Slowest relaxation of a stirred mixture of 4 species

N particles react by
2A ⇌ A + B, k = 1 forward, 3 back
2A ⇌ 2B, k = 3 forward, 27 back
A + B ⇌ 2B, k = 3 forward, 9 back
A + C ⇌ B + C, k = 2 forward, 6 back
A + D ⇌ B + D, k = 3 forward, 9 back
A + D ⇌ 2C, k = 1 forward, 3 back
B + D ⇌ 2C, k = 3 forward, 3 back
at rates k·nn′/N, or k·n(n − 1)/N for like reactants. Bound the master equation's least nonzero decay rate Δ, over all compositions, as N → ∞.

All bounds are rounded outwards (lower ones down, upper ones up). The percentage width comes from the printed bounds.

Write dp/dt = −Hp/N. Detailed balance holds at A:B:C:D = 3:1:1:1, so H is similar to a sum of positive terms hᵢⱼ, one for each pair of particles. It conserves n(C) + 2n(D). Two particles: H = [[8,−3,−54], [−2,6,−18], [−6,−3,72]] on AA,AB,BB; H = [[2,−6], [−2,6]] on AC,BC; H = [[4,−9,−6], [−3,12,−6], [−1,−3,12]] on AD,BD,CC; and H = 0 on any other pair. So a pair term has norm at most 77.308.

Upper bounds. The fractions obey a′ = −7a² − 2ac − 4ad + 63b² + 6bc + 9bd + 3c², b′ = 7a² + 2ac + 3ad − 63b² − 6bc − 12bd + 3c², c′ = 2ad + 6bd − 12c², d′ = −ad − 3bd + 6c². Near an equilibrium, linear observables are eigenfunctions up to an error of order 1/√N, so each nonzero eigenvalue x of the linearized dynamics is at least Δ. Among the species present, its matrix is minus the Jacobian. For absent species it is instead minus the rate matrix of one such particle in that background, which counts as lost when a reaction leaves two of them. A search for equilibria with low x gave these examples. By composition A:B:C:D,
0:0:0:1 has [[4,−9,0,0], [−3,12,0,0], [0,0,0,0], [0,0,0,0]], x²(x² − 16x + 21) = 0, so Δ ≤ 8 − √43 ≤ 1.44257.
3:1:0:0 has [[21,−63,0,0], [−21,63,0,0], [0,0,0,0], [0,0,0,3]]/2, x²(2x − 3)(x − 42) = 0, so Δ ≤ 3/2.
108:36:6:1 has [[1528,−4581,−36,108], [−1527,4584,−36,108], [−2,−6,144,−432], [1,3,−72,216]]/151, x²(22801x² − 977272x + 2208765) = 0, so Δ ≤ 2.394.
3:1:1:1 has [[48,−141,−6,3], [−47,144,−6,3], [−2,−6,24,−12], [1,3,−12,6]]/6, x²(4x² − 148x + 665) = 0, so Δ ≤ (37 − 8√11)/2 ≤ 5.234.
3:1:2:4 has [[62,−174,−12,3], [−58,186,−12,3], [−8,−24,48,−12], [4,12,−24,6]]/10, x²(5x² − 151x + 720) = 0, so Δ ≤ 5.935.

Lower bounds. H² sums products of pair terms that coincide (≥ 0), share one particle (T) or are disjoint (R ≥ 0). If T + tR ≥ κH for n particles and some fixed t, averaging over the n-subsets of N particles gives T + tR(n − 3)/(N − 3) ≥ κH(N − 2)/(n − 2). For large N the left side is at most H², so Δ ≥ κ/(n − 2). For n = 3, κ is the least generalized eigenvalue away from the zero mode. On the classes of connected states on which H acts:
AAA,AAB,ABB,BBB: H = [[24,−6,−54,0], [−6,20,−24,−162], [−18,−8,84,−54], [0,−6,−6,216]], T = [[402,−72,−1422,3888], [−72,1014,−144,−24138], [−474,−48,2790,−11016], [144,−894,−1224,31266]], 4κ³ − 751κ² + 25998κ − 211680 = 0, κ = 12.10
AAC,ABC,BBC: H = [[12,−9,−54], [−6,14,−30], [−6,−5,84]], T = [[96,−36,−648], [−24,240,−1224], [−72,−204,1872]], 19κ² − 632κ + 3696 = 0, κ = 7.572
AAD,ABD,ACC,BBD,BCC: H = [[16,−12,−6,−54,0], [−8,22,−6,−36,−6], [−2,−3,16,0,−12], [−6,−6,0,96,−6], [0,−1,−4,−6,24]], T = [[196,−108,−78,−1350,468], [−72,486,−30,−2232,54], [−26,−15,134,288,−366], [−150,−372,96,3852,−558], [52,9,−122,−558,402]], κ = 0.5586
ACD,BCD,CCC: H = [[6,−15,−18], [−5,18,−18], [−1,−3,36]], T = [[64,−132,−360], [−44,216,−504], [−20,−84,864]], 11κ² − 376κ + 2672 = 0, κ = (188 − 8√93)/11
ADD,BDD,CCD: H = [[8,−18,−6], [−6,24,−6], [−2,−6,12]], T = [[86,−288,30], [−96,342,−54], [10,−54,24]], κ² − 16κ + 21 = 0, κ = 8 − √43
So Δ ≥ 0.558.
For n = 4, t = 1, κ is the least generalized eigenvalue away from the zero mode. On the worst classes of connected states on which H acts:
AAAD,AABD,AACC,ABBD,ABCC,BBBD,BBCC: H = [[36,−15,−6,−54,0,0,0], [−15,40,−6,−42,−6,−162,0], [−3,−3,28,0,−15,0,−54], [−18,−14,0,112,−6,−81,−6], [0,−2,−10,−6,34,0,−42], [0,−6,0,−9,0,252,−6], [0,0,−6,−1,−7,−9,108]], T + R = [[1182,−480,−252,−3096,504,6804,648], [−480,2542,−132,−2772,−60,−31104,1800], [−126,−66,668,432,−558,972,−2448], [−1032,−924,288,8694,−624,−22896,−540], [168,−20,−372,−624,1256,1188,−3900], [252,−1152,72,−2544,132,48006,−1980], [36,100,−272,−90,−650,−2970,6420]], κ = 2.172
AACD,ABCD,ACCC,BBCD,BCCC: H = [[20,−18,−18,−54,0], [−12,30,−18,−48,−18], [−2,−3,42,0,−18], [−6,−8,0,108,−18], [0,−1,−6,−6,54]], T + R = [[452,−360,−666,−1782,1620], [−240,1174,−594,−4224,−198], [−74,−99,1410,360,−1530], [−198,−704,360,6444,−2394], [60,−11,−510,−798,2502]], κ = 19.05
AADD,ABDD,ACCD,BBDD,BCCD,CCCC: H = [[24,−21,−6,−54,0,0], [−14,38,−6,−54,−6,0], [−4,−6,20,0,−21,−36], [−6,−9,0,120,−6,0], [0,−2,−7,−12,36,−36], [0,0,−1,0,−3,72]], T + R = [[628,−648,−96,−2376,576,216], [−432,1700,−96,−5904,48,432], [−64,−96,394,792,−810,−2304], [−264,−984,132,8964,−756,216], [128,16,−270,−1512,1182,−2880], [4,12,−64,36,−240,4320]], κ = 3.288
ADDD,BDDD,CCDD: H = [[12,−27,−6], [−9,36,−6], [−3,−9,12]], T + R = [[258,−864,60], [−288,1026,−108], [30,−162,48]], κ² − 32κ + 84 = 0, κ = 16 − 2√43
So Δ ≥ 1.08.

Lower bounds on Δ as n grows. Knabe's version uses only the n-particle gap ε and the pair term's norm, and the other columns are κ/(n − 2):
n | largest matrix | gap ε of H ≥ | Knabe (ε − 77.308)/(n − 2) | t = 0 | t = 1 | t = 100 | seconds
3 | 5 | 14 | none | 0.558 | 0.558 | 0.558 | 0.05
4 | 7 | 15.61 | none | 1.05 | 1.08 | 1.19 | 0.07
5 | 9 | 17.11 | none | 1.17 | 1.25 | 1.32 | 0.09
7 | 15 | 20.05 | none | 1.29 | 1.371 | 1.418 | 0.1
10 | 26 | 24.41 | none | 1.360 | 1.426 | 1.44256 | 0.2
15 | 51 | 31.65 | none | 1.407 | 1.44256 | 1.44256 | 0.4
25 | 126 | 46.09 | none | 1.44173 | 1.44256 | 1.44256 | 2

So 1.44256 ≤ Δ ≤ 1.44257, a width of under 0.001% of the upper bound. A worst state (uncertified) at n = 25, t = 100 has mean composition 2:1:2:95%, against 0:0:0:100% for the best equilibrium above.